C₂¹¹⁺ at a bond length of 0.4, lowest πu state: a lower bound from the local energy, built term by term

An electron moves around two fixed nuclei on the z axis: A, of charge 6, at z = −0.2, and B, of charge 6, at z = 0.2. Its distances are a from A and b from B. E is the lowest level with angular momentum 1 about the z axis. In atomic units, without the constant Coulomb energy between A and B,
  H = −∇²/2 + V, with V = −6/a − 6/b.
A large variational calculation gives E ≈ −14.7992 (computed), and the continuum for this symmetry starts at 0. The task is to prove a lower bound without a basis set.

The configurations are |a − b| ≤ 0.4 ≤ a + b. Let c = (a² + b² − 0.16)/(2ab), the cosine of the angle between the directions to A and B. The lowest state is unique and has no nodes beyond those that its symmetry forces, so it is χ times a function of a and b that is symmetric in a and b, where χ = x + iy. As ∇²χ = 0, ∇²(χf) = χΔf, where Δf = ∇²f + 2∇χ·∇f/χ. Then
  |∇a|² = 1, |∇b|² = 1, ∇a·∇b = c, Δa = 4/a, Δb = 4/b.

The local energy of φ = χ exp(−S) is
  W = Hφ/φ = V + ΔS/2 − |∇S|²/2.
For any state ψ of this form, integration by parts gives ⟨ψ|H − W|ψ⟩ = ∫|∇ψ − ψ∇φ/φ|²/2 ≥ 0, so E ≥ inf W (Barta's inequality). Here S must be finite inside the region. It may have cusps, but no kink across a surface, which would add a delta function to W. W is concave in the coefficients of S, so optimizing them is a convex problem with one constraint for each configuration, and only a few constraints are active. Adding a multiple of f to S changes W at the rate Δf/2 − ∇S·∇f. It can raise the best bound by at most its coefficient times the sum of these rates, weighted by the active constraints' Lagrange multipliers. Limits are for ε → 0⁺. Where W diverges, the constraint is that its leading coefficient is not negative, and the rates are those of that coefficient. The rates use the printed coefficients. Multipliers and optimized values are only computed. The multipliers add up to 1, apart from those where W diverges, and negligible ones are left out. “Proved” means that W ≥ the bound, with its denominators cleared, was verified rigorously for all configurations by Bernstein subdivision. Proved bounds are rounded down, and the gaps and their percentages come from the bounds and E as printed.

Start with S = α(a + b), for which
  W = 2(α − 3)/a + 2(α − 3)/b − α² − α²c.
With α = 3, E ≥ −18 is proved, which leaves a gap of 3.2 to the computed E.
At the optimum, the active constraints are:
  (1) a = 1.4, b = 1 (on the axis, on the side of B): W = −2α² + 24α/7 − 72/7, multiplier 1
  (2) a = 0.4 + ε, b = ε (at B): εW → 2α − 6, multiplier 4.3
Constraint (1) lies on a = 0.4 + b, where
  W = 2(α − 3)/b − 2α² + 10(α − 3)/(2 + 5b).

Each new term comes from a scan of simple ones, with constants sized from the variational wave function. Every candidate in turn is added, with all the coefficients roughly optimized, and one is picked by how much of the gap it closes, with a penalty for a long Δf. The other candidates shown are sampled afterwards, favouring those that gain, but leaving out any that beat it or nearly tie. Pairs of the candidates shown are tried too, though some may be skipped. A pair is kept only if it looks clearly better than those tried that include the term picked and have no tiny coefficient. The search also tries dropping a term that it added earlier, or changing any constant in it. These tries are reported only when they are adopted.

Round 1. About 35 candidates are tried for a term βf, including these:
  f = ln(1 + a²) + ln(1 + b²), Δf = 10/(1 + a²) − 4a²/(1 + a²)² + 10/(1 + b²) − 4b²/(1 + b²)².
  f = ab/(a + b), Δf = −4(2ab − 25a⁴ − 25a³b − 25ab³ − 25b⁴)/(25ab(a + b)³).
  f = 1/(a² + b²), Δf = −20/(a² + b²)² + 8a²/(a² + b²)³ + 8b²/(a² + b²)³ + 16abc/(a² + b²)³.
  f = a²/(0.1 + a²) + b²/(0.1 + b²), Δf = 10/(0.1 + a²) − 18a²/(0.1 + a²)² + 8a⁴/(0.1 + a²)³ + 10/(0.1 + b²) − 18b²/(0.1 + b²)² + 8b⁴/(0.1 + b²)³.
  f = (a − b)⁴, Δf = 16(a − b)³/a − 16(a − b)³/b + 24(1 − c)(a − b)².
  f = (a − b)²/(0.1 + (a − b)²), Δf = 4(4 − 245a² + 490ab − 245b² − 250a⁴ + 1000a³b − 1500a²b² + 1000ab³ − 250b⁴)/(5ab(1 + 10a² − 20ab + 10b²)³).
One more from the sample is left out, because its weighted sum of rates is unreliable.
With all the coefficients optimized again:
  f | rates at (1), (2) | weighted sum | best β | bound
  ln(1 + a²) + ln(1 + b²) | −8.4, 0 | −8.4 | no gain (meaning under about 1% of what is left to gain)
  ab/(a + b) | −2.2, 2 | 6.4 | 2.9 | −15.8
  1/(a² + b²) | 3.0, 0 | 3 | no gain
  a²/(0.1 + a²) + b²/(0.1 + b²) | −1.2, 0 | −1.2 | no gain
  (a − b)⁴ | −0.15, −0.51 | −2.3 | −3.8 | −15.7
  (a − b)²/(0.1 + (a − b)²) | −0.68, −2.4 | −11 | −0.26 | −16.4
Keep (a − b)⁴, so that S = α(a + b) + β(a − b)⁴.
With β = −4 and α = 2.7, E ≥ −15.75 is proved, which leaves a gap of 0.95.
At the optimum, the active constraint is:
  (1) a = 0.594, b = 0.328 (on the side of B): multiplier 1

Round 2. About 30 candidates are tried for a term γf, including these:
  f = ln(0.01 + (a − b)²), Δf = 8(a − b)/(a(0.01 + (a − b)²)) − 8(a − b)/(b(0.01 + (a − b)²)) + 4(1 − c)/(0.01 + (a − b)²) + 8(a − b)²(c − 1)/(0.01 + (a − b)²)².
  f = 1/(a + b), Δf = −4/(a(a + b)²) − 4/(b(a + b)²) + 4(1 + c)/(a + b)³.
  f = ln(0.1 + (a − b)²), Δf = 8(a − b)/(a(0.1 + (a − b)²)) − 8(a − b)/(b(0.1 + (a − b)²)) + 4(1 − c)/(0.1 + (a − b)²) + 8(a − b)²(c − 1)/(0.1 + (a − b)²)².
  f = ln(a + b), Δf = 4/(a(a + b)) + 4/(b(a + b)) − 2(1 + c)/(a + b)².
  f = ln(0.3 + a + b), Δf = 4/(a(0.3 + a + b)) + 4/(b(0.3 + a + b)) − 2(1 + c)/(0.3 + a + b)².
With all the coefficients optimized again:
  f | rate at (1) | best γ | bound
  ln(0.01 + (a − b)²) | −21 | −0.013 | −15.44
  1/(a + b) | 4.6 | 0.021 | −15.63
  ln(0.1 + (a − b)²) | −7.6 | −0.085 | −15.09
  ln(a + b) | −2.2 | −0.073 | −15.58
  ln(0.3 + a + b) | −1.3 | −0.16 | −15.54
Keep ln(0.1 + (a − b)²), so that S = α(a + b) + β(a − b)⁴ + γ ln(0.1 + (a − b)²).
With γ = −0.085, β = −2 and α = 2.6, E ≥ −15.11 is proved, which leaves a gap of 0.31.
At the optimum, the active constraints are:
  (1) a = 0.607, b = 0.34 (on the side of B): multiplier 0.5
  (2) a = 0.47, b = 0.47 (in the midplane): W = −3618α²/2209 + 400α/47 + 16000γ/2209 − 1200/47, multiplier 0.5
Constraint (2) lies on a = b, where
  W = −2α²(25b² − 1)/(625b⁴) − 4γ(25b² − 2)/(5b²) + 4(α − 3)/b + 20γ − (0.04α(25b² − 2)/b² + α)²/2.

Round 3. About 30 candidates are tried for a term δf, including these:
  f = ln(0.3 + a + b).
  f = ln(a + b).
  f = a/(0.5 + a) + b/(0.5 + b), Δf = 4/(a(0.5 + a)) − 6/(0.5 + a)² + 2a/(0.5 + a)³ + 4/(b(0.5 + b)) − 6/(0.5 + b)² + 2b/(0.5 + b)³.
  f = a²/(0.5 + a) + b²/(0.5 + b), Δf = 10/(0.5 + a) − 8a/(0.5 + a)² + 2a²/(0.5 + a)³ + 10/(0.5 + b) − 8b/(0.5 + b)² + 2b²/(0.5 + b)³.
With all the coefficients optimized again:
  f | rates at (1), (2) | weighted sum | best δ | bound
  ln(0.3 + a + b) | −1.2, −1.1 | −1.2 | −0.21 | −14.867
  ln(a + b) | −2.1, −1.9 | −2 | −0.098 | −14.912
  a/(0.5 + a) + b/(0.5 + b) | −0.91, −1.1 | −1.0 | −0.20 | −14.916
  a²/(0.5 + a) + b²/(0.5 + b) | 0.35, 0.54 | 0.45 | 0.40 | −14.916
Keep ln(0.3 + a + b), so that S = α(a + b) + β(a − b)⁴ + γ ln(0.1 + (a − b)²) + δ ln(0.3 + a + b).
With δ = −0.208, γ = −0.084, β = −2 and α = 2.7266, E ≥ −14.869 is proved, which leaves a gap of 0.070.
At the optimum, the active constraints are:
  (1) a = 0.43, b = 0.43 (in the midplane): multiplier 0.44
  (2) a = 0.563, b = 0.296 (on the side of B): multiplier 0.44
  (3) a = 1/ε + 0.4, b = 1/ε (far away, on the axis, on the side of B): W → −2α², multiplier 0.12

Round 4. Try other constants in the term ln(0.1 + (a − b)²), written as ln((a − b)² + k):
  k = 0.02: −15.103
  k = 0.05: −14.943
  k = 0.3: −14.817
  k = 0.5: −14.810
Keep k = 0.5, so that S = α(a + b) + β(a − b)⁴ + γ ln(0.5 + (a − b)²) + δ ln(0.3 + a + b).
With δ = −0.212, γ = −0.3837, β = −0.6 and α = 2.721, E ≥ −14.8105 is proved, which leaves a gap of 0.011.
At the optimum, the active constraints are:
  (1) a = 0.43, b = 0.43 (in the midplane): multiplier 0.48
  (2) a = 0.564, b = 0.297 (on the side of B): multiplier 0.4
  (3) a = 1/ε + 0.4, b = 1/ε (far away, on the axis, on the side of B): W → −2α², multiplier 0.12

Round 5. About 25 candidates are tried for a term ηf, including these:
  f = (a − b)²/(0.1 + (a − b)²).
  f = a²/(2 + a) + b²/(2 + b), Δf = 10/(2 + a) − 8a/(2 + a)² + 2a²/(2 + a)³ + 10/(2 + b) − 8b/(2 + b)² + 2b²/(2 + b)³.
  f = 1/(a + b).
  f = (a − b)²/(0.03 + (a − b)²).
With all the coefficients optimized again:
  f | rates at (1), (2), (3) | weighted sum | best η | bound
  (a − b)²/(0.1 + (a − b)²) | 8.7, −6.6, 0 | 1.5 | 0.0029 | −14.8065
  a²/(2 + a) + b²/(2 + b) | 0.99, 0.81, −11 | −0.52 | −0.013 | −14.8047
  1/(a + b) | 3.1, 3.5, 0 | 2.9 | 0.0012 | −14.8069
  (a − b)²/(0.03 + (a − b)²) | 29, −7.5, 0 | 11 | 0.00029 | −14.8080
Keep a²/(2 + a) + b²/(2 + b), so that S = α(a + b) + β(a − b)⁴ + γ ln(0.5 + (a − b)²) + δ ln(0.3 + a + b) + η(a²/(2 + a) + b²/(2 + b)).
With η = −0.013, δ = −0.2223, γ = −0.3825, β = −0.6 and α = 2.73355, E ≥ −14.8049 is proved, which leaves a gap of 0.0057.
At the optimum, the active constraints are:
  (1) a = 0.89, b = 0.62 (on the side of B): multiplier 0.47
  (2) a = 0.325, b = 0.325 (in the midplane): multiplier 0.28
  (3) a = 0.555, b = 0.289 (on the side of B): multiplier 0.25

Round 6. Try other constants in the term ln(0.5 + (a − b)²), written as ln((a − b)² + k):
  k = 0.1: −14.8613
  k = 0.2: −14.8227
  k = 1: −14.8011
  k = 3: −14.7999
Keep k = 3, so that S = α(a + b) + β(a − b)⁴ + γ ln(3 + (a − b)²) + δ ln(0.3 + a + b) + η(a²/(2 + a) + b²/(2 + b)).
With η = −0.013, δ = −0.2226, γ = −2.2765, β = −0.0425 and α = 2.73303, E ≥ −14.79993 is proved, which leaves a gap of 0.00073.

In all, S = 2.73303(a + b) − 0.0425(a − b)⁴ − 2.2765 ln(3 + (a − b)²) − 0.2226 ln(0.3 + a + b) − 0.013(a²/(2 + a) + b²/(2 + b))
gives E ≥ −14.79993. The gap is 0.023% of the first one, and 0.0049% of the binding energy. Optimized, all the terms give −14.79991, and leaving out one that was added earlier would give:
  without (a − b)⁴: −14.8087
  without ln(3 + (a − b)²): −15.53
  without ln(0.3 + a + b): −14.925